A particle in a floor plan of seven rectangles

· A · · ·
B C D E F
· G · · ·

The columns are 4, 4, 1, 2 and 2 wide, and the rows, from the top, 3, 2 and 3 high. Bound the lowest eigenvalue λ of the continuum −∇² in the lettered region, with ψ = 0 on its walls. Which shared edges matter most to the lower bound?

Bounds are rounded outwards (lower ones down, upper ones up). Gaps, losses and percentages come from the printed bounds.

Enlarging the region lowers λ, so the enclosing 13×8 box gives λ ≥ π²(1/169 + 1/64) ≥ 0.2126. Rounding it into a disc of the same area 50 also lowers it (Faber–Krahn), so λ ≥ 2.4048²π/50 ≥ 0.3633. Along a wall-to-wall chord of length ℓ, the kinetic energy is at least π²/ℓ² per unit probability. Summed over the axis-parallel chords through a point, 1/ℓ² is 1/169 + 1/64 = 233/10816 in C; 1/64 + 1/16 = 5/64 in A and G; 1/169 + 1/4 = 173/676 in B, D, E and F. So λ ≥ 233π²/10816 ≥ 0.2126.

The inscribed 4×8 rectangle ACG gives λ ≤ 5π²/64 ≤ 0.7711. A better trial state mixes the normalized ground states of two rectangles, each extended by zero: u₁ on ACG (4×8, level 0.7711) and u₂ on BCDEF (13×2, level 2.526). Where they overlap, (∫uᵢuⱼ, ∫∇uᵢ·∇uⱼ) is (0.430, 0.0915) for u₁u₂. These are rounded to the safe side, and ψ = 20u₁ + 3u₂ has ∫ψ² ≥ 460.6 and ∫|∇ψ|² ≤ 342.154, so λ ≤ 0.7429.

Hersch's method gives each shared edge its own number p, and adds p∫ψ² over that edge to the energy on one side and −p∫ψ² on the other, which changes nothing in total. Each rectangle then separates into intervals with these Robin coefficients at their ends (∞ at walls), and λ is at least the lowest rectangle's level. The table gives each interval's two coefficients and its ground state, with rounded constants and coordinates measured within the rectangle, and adds up the exact levels, each rounded down.

rectangle | x ends: ground state | y ends: ground state | level ≥
A | (∞, ∞): sin(πx/4) | (−0.32, ∞): sin(0.115(3−y)) | 0.616 + 0.013 = 0.629
B | (∞, −1.35): sinh(1.35x) | (∞, ∞): sin(πy/2) | −1.823 + 2.467 = 0.644
C | (1.35, 1.35): sin(0.582x + 0.41) | (0.32, 0.32): cos(0.537y − 0.54) | 0.338 + 0.288 = 0.626
D | (−1.35, 1.35): exp(−1.35x) | (∞, ∞): sin(πy/2) | −1.823 + 2.467 = 0.644
E | (−1.35, 1.36): sinh(1.35(2−x) + 2.8) | (∞, ∞): sin(πy/2) | −1.823 + 2.467 = 0.644
F | (−1.36, ∞): sinh(1.35(2−x)) | (∞, ∞): sin(πy/2) | −1.817 + 2.467 = 0.650
G | (∞, ∞): sin(πx/4) | (∞, −0.32): sin(0.115y) | 0.616 + 0.013 = 0.629

Hence λ ≥ 0.626, set by C. Subdividing tightens this. Each row below uses the optimal p on its grid for the lower bound, and Rayleigh–Ritz with piecewise biquadratic functions for the upper one. Graded parts grow as 1:3:5:… from both ends.

parts per side | numbers p | functions | lower | upper | gap/upper | time
1 | 6 | 13 | 0.628 | 0.689 | 8.9% | 7 ms
2 equal | 40 | 81 | 0.628 | 0.681 | 7.8% | 10 ms
4 equal | 192 | 385 | 0.646 | 0.674 | 4.2% | 30 ms
8 equal | 832 | 1665 | 0.658 | 0.671 | 1.9% | 80 ms
8 graded | 832 | 1665 | 0.6643 | 0.6695 | 0.78% | 80 ms
16 graded | 3456 | 6913 | 0.6676 | 0.6692 | 0.24% | 0.3 s

The certificate's 0.626 closes 86% of the gap between Faber–Krahn's 0.3633 and the upper bound 0.6692.

The undivided rectangles give 0.6289 with optimal p. Here one edge at a time is held at p = 0, a plain Neumann cut, and the others are re-optimized.

edge | size of its best p | λ ≥ | loss
B–C or C–D | 1.36 | 0.4977 | 0.1312
A–C or C–G | 0.32 | 0.5106 | 0.1183
D–E | 1.36 | 0.6230 | 0.0059
E–F | 1.37 | 0.6288 | 0.0001